A trapped particle with a non-parabolic dispersion

(a) A particle on the line has the energy K + x², with ħ = 1 and K = 2p⁶ − p/2, where p is its momentum. Enclose its lowest level, written E₀.
(b) As in (a), with K = 4p⁶ − p/2.

Bounds are rounded outwards (lower ones down, upper ones up). Gaps and percentages come from the rounded numbers as printed.

(a) In momentum space the trap acts as the kinetic energy and K as the potential. Renaming p as x gives H = −d²/dx² + V. Here V = 2x⁶ − x/2.

For real W(x), integrating ‖ψ′ + Wψ‖² by parts gives H = A†A + U, with A = d/dx + W and U = V + W′ − W². As A†A ≥ 0, E₀ ≥ inf U, and a number lies under U if the difference can be written with no negative term.

With W = ax, U = 2x⁶ − a²x² − x/2 + a, and inf U is largest near a = 1.03. For W = 5x/4,
  W′ = 5/4 and W² = 25x²/16
  U = 2x⁶ − 25x²/16 − x/2 + 5/4
  U − 7/20 = 2x⁶ − 25x²/16 − x/2 + 9/10 = (x − 3/4)²[2x²(x + 3/4)² + (9/4)(x + 3/4)² + 449/1344] + (5/2688)(x + 3/10)² ≥ 0
so E₀ ≥ 7/20 = 0.35.

With W = bx³ + ax, U = (2 − b²)x⁶ − 2abx⁴ + (3b − a²)x² − x/2 + a, and inf U is largest near a = 1.14 and b = 0.940. For W = x³ + 11x/10,
  W′ = 3x² + 11/10 and W² = x⁶ + 11x⁴/5 + 121x²/100
  U = x⁶ − 11x⁴/5 + 179x²/100 − x/2 + 11/10
  U − 26/25 = x⁶ − 11x⁴/5 + 179x²/100 − x/2 + 3/50 = (x − 1)²[(x² + x − 1/5)² + x²/5 + 29/1500] + (49/375)(x + 1/14)² ≥ 0
so E₀ ≥ 26/25 = 1.04.

Upper bound. The mean energy of any trial state is at least E₀. Take ψ = φ = e^(−x²), so that ψ′/φ = −2x. Averaging over the normalized φ², x is Gaussian with mean 0 and variance 1/4, so ⟨x⟩ = 0, ⟨x²⟩ = 1/4 and ⟨x⁶⟩ = 15/64. Then
  kinetic = ⟨4x²⟩ = 1
  potential = ⟨2x⁶ − x/2⟩ = 15/32
and E₀ ≤ 1 + 15/32 = 47/32 < 1.47.

So 1.04 ≤ E₀ ≤ 1.47, a gap of 28% of the zero-point energy (1.56). Numerically (uncertified) E₀ ≈ 1.344. On the same scale the lower bounds 0.35 and 1.04 miss it by 64% and 19%, and the upper by 8.1%.

(b) Here V = 4x⁶ − x/2.

With W = ax, U = 4x⁶ − a²x² − x/2 + a, and inf U is largest near a = 1.24. For W = x,
  W′ = 1 and W² = x²
  U = 4x⁶ − x² − x/2 + 1
  U − 51/100 = 4x⁶ − x² − x/2 + 49/100 = (x − 3/5)²[4x²(x + 3/5)² + (72/25)(x + 3/5)² + 349/2500] + (1039/2500)(x − 2/5)² ≥ 0
so E₀ ≥ 51/100 = 0.51.

With W = bx³ + ax, U = (4 − b²)x⁶ − 2abx⁴ + (3b − a²)x² − x/2 + a, and inf U is largest near a = 1.39 and b = 1.29. For W = 32x³/25 + 7x/5,
  W′ = 96x²/25 + 7/5 and W² = 1024x⁶/625 + 448x⁴/125 + 49x²/25
  U = 1476x⁶/625 − 448x⁴/125 + 47x²/25 − x/2 + 7/5
  U − 542/405 = (x − 5/6)²[(1476/625)(x² + 5x/6 − 1/8)² + (179/625)(x − 55/2148)² + 23181/447500] + 17x²/900 ≥ 0
so E₀ ≥ 542/405 > 1.33.

Upper bound. Take ψ = φ = e^(−5x²/4), so that ψ′/φ = −5x/2. Averaging over the normalized φ², x is Gaussian with mean 0 and variance 1/5, so ⟨x⟩ = 0, ⟨x²⟩ = 1/5 and ⟨x⁶⟩ = 3/25. Then
  kinetic = ⟨25x²/4⟩ = 5/4
  potential = ⟨4x⁶ − x/2⟩ = 12/25
and E₀ ≤ 5/4 + 12/25 = 173/100 = 1.73.

So 1.33 ≤ E₀ ≤ 1.73, a gap of 22% of the zero-point energy (1.80). Numerically (uncertified) E₀ ≈ 1.607. On the same scale the lower bounds 0.51 and 1.33 miss it by 61% and 15%, and the upper by 6.8%.